Testing a bound from the variance for a quadratic-plus-quartic potential on the line

(a) A particle on the line has H = −d²/dx² + V with V = x⁴/5 + x²/4 (ħ²/2m = 1). E₀ is its lowest energy among odd states. Writing ψ = xf(|x|) makes f a radial function in 3 dimensions, with ∇²f = f″ + 2f′/x and weight x². Below, x stands for |x|. The state f = (1 − x²/2)φ with φ = e^(−x²/2) has mean energy η and variance σ². Let C = η − σ²/4, which is Temple's formula with the gap above φ in the harmonic problem whose lowest state is φ. Prove or refute the claim E₀ ≥ C.
(b) As in (a), with V = x⁴ + x²/4, f = (1 − x²)φ, φ = e^(−x²) and C = η − σ²/8.

Bounds are rounded outwards (lower ones down, upper ones up), energy variances are rounded up, and in the proof C is rounded towards E₀. Percentages come from the rounded numbers as printed.

(a) For f = (1 − x²/2)φ with φ = e^(−x²/2), (H − 7)f = (−x⁶/10 + 23x⁴/40 − 3x²/4 − 1)φ. Averaging over the normalized φ², ⟨xⁿ⁺²⟩/⟨xⁿ⟩ = (n + 3)/2, so ⟨x²⟩ = 3/2, ⟨x⁴⟩ = 15/4, ⟨x⁶⟩ = 105/8, ⟨x⁸⟩ = 945/16, ⟨x¹⁰⟩ = 10395/32 and ⟨x¹²⟩ = 135135/64. Then
  ‖f‖² = ⟨x⁴/4 − x² + 1⟩ = 15/16 − 3/2 + 1 = 7/16
  (f, (H − 7)f) = ⟨x⁸/20 − 31x⁶/80 + 19x⁴/20 − x²/4 − 1⟩ = 189/64 − 651/128 + 57/16 − 3/8 − 1 = 7/128
  ‖(H − 7)f‖² = ⟨x¹²/100 − 23x¹⁰/200 + 769x⁸/1600 − 53x⁶/80 − 47x⁴/80 + 3x²/2 + 1⟩ = 27027/1280 − 47817/1280 + 145341/5120 − 1113/128 − 141/64 + 9/4 + 1 = 23021/5120
so η = 7 + (7/128)/(7/16) = 57/8 and σ² = (23021/5120)/(7/16) − (1/8)² < 10.3. Exactly, σ² = 11493/1120, so C = 57/8 − (11493/1120)/4 = 20427/4480 > 4.559. Temple's inequality would need a proof that the rest of the spectrum in this sector lies above 57/8 + 4 = 89/8.

The state f = e^(−ax²/2) has ⟨xⁿ⁺²⟩/⟨xⁿ⟩ = (n + 3)/(2a), and kinetic energy 3a/2. So ⟨H⟩ = 3a/2 + 3/(4a²) + 3/(8a), which has a minimum near a = 1.08, and a = 1 gives E₀ ≤ 3/2 + 3/4 + 3/8 = 21/8 = 2.625. That is less than C, so the claim is false.

A valid lower bound. For real W(x), integrating ‖f′ + Wf‖² by parts gives H = A†A + U, with A = d/dx + W and U = V + div W − W², where div W = W′ + 2W/x (it is enough to treat f that vanish near x = 0). As A†A ≥ 0, E₀ ≥ inf U, and a number lies under U if the difference can be written with no negative term. With W = bx² + ax, U = (1/5 − b²)x⁴ − 2abx³ + (1/4 − a²)x² + 4bx + 3a, and inf U is largest near a = 0.825 and b = 0.138. For W = 7x²/50 + 21x/25,
  div W = 14x/25 + 63/25 and W² = 49x⁴/2500 + 147x³/625 + 441x²/625
  U = 451x⁴/2500 − 147x³/625 − 1139x²/2500 + 14x/25 + 63/25
  U − 2439/1000 = (x − 3/2)²(451x²/2500 + 153x/500 + 7/240) + (41/1500)(x − 3/4)² ≥ 0
so E₀ ≥ 2439/1000 = 2.439.

So 2.439 ≤ E₀ ≤ 2.625, a gap of 7.2% of the height above the bottom of the well. Numerically (uncertified) E₀ ≈ 2.5907. On the same scale the lower bound misses it by 5.9%, and the upper by 1.3%. C ≈ 4.5596 lies above the numerical E₀ by 76% of that scale. The next level in this sector is near 7.46, against η ≈ 7.13.

(b) For f = (1 − x²)φ with φ = e^(−x²), (H − 12)f = (−x⁶ + 19x⁴/4 − 23x²/4)φ. Averaging over the normalized φ², ⟨xⁿ⁺²⟩/⟨xⁿ⟩ = (n + 3)/4, so ⟨x²⟩ = 3/4, ⟨x⁴⟩ = 15/16, ⟨x⁶⟩ = 105/64, ⟨x⁸⟩ = 945/256, ⟨x¹⁰⟩ = 10395/1024 and ⟨x¹²⟩ = 135135/4096. Then
  ‖f‖² = ⟨x⁴ − 2x² + 1⟩ = 15/16 − 3/2 + 1 = 7/16
  (f, (H − 12)f) = ⟨x⁸ − 23x⁶/4 + 21x⁴/2 − 23x²/4⟩ = 945/256 − 2415/256 + 315/32 − 69/16 = −27/128
  ‖(H − 12)f‖² = ⟨x¹² − 19x¹⁰/2 + 545x⁸/16 − 437x⁶/8 + 529x⁴/16⟩ = 135135/4096 − 197505/2048 + 515025/4096 − 45885/512 + 7935/256 = 7515/2048
so η = 12 + (−27/128)/(7/16) = 645/56 and σ² = (7515/2048)/(7/16) − (27/56)² < 8.16. Exactly, σ² = 51147/6272, so C = 645/56 − (51147/6272)/8 > 10.498. Temple's inequality would need a proof that the rest of the spectrum in this sector lies above 645/56 + 8 = 1093/56.

The state f = e^(−ax²/2) has ⟨xⁿ⁺²⟩/⟨xⁿ⟩ = (n + 3)/(2a), and kinetic energy 3a/2. So ⟨H⟩ = 3a/2 + 15/(4a²) + 3/(8a), which has a minimum near a = 1.76, and a = 5/3 gives E₀ ≤ 5/2 + 27/20 + 9/40 = 163/40 = 4.075. That is less than C, so the claim is false.

A valid lower bound. With W = kx² + bx + a, U = (1 − k²)x⁴ − 2bkx³ + (−2ak − b² + 1/4)x² + (4k − 2ab)x + 3b − a² + 2a/x, and inf U is largest near a = 0.154, b = 0.811 and k = 0.662. For W = 13x²/20 + 33x/40 + 3/20,
  div W = 13x/5 + 99/40 + 3/(10x) and W² = 169x⁴/400 + 429x³/400 + 1401x²/1600 + 99x/400 + 9/400
  U = 231x⁴/400 − 429x³/400 − 1001x²/1600 + 941x/400 + 981/400 + 3/(10x)
  x(U − 119/30) = 231x⁵/400 − 429x⁴/400 − 1001x³/1600 + 941x²/400 − 1817x/1200 + 3/10 = (x − 6/5)²[(231/400)x(x − 1/2)² + (891/1000)(x − 193/405)² + 1517/253125] + 43x²/37500 + 293x/375000 ≥ 0
so E₀ ≥ 119/30 > 3.966.

So 3.966 ≤ E₀ ≤ 4.075, a gap of 2.7% of the height above the bottom of the well. Numerically (uncertified) E₀ ≈ 4.0216. On the same scale the lower bound misses it by 1.4%, and the upper by 1.3%. C ≈ 10.4985 lies above the numerical E₀ by 161% of that scale. The next level in this sector is near 12.0, against η ≈ 11.5.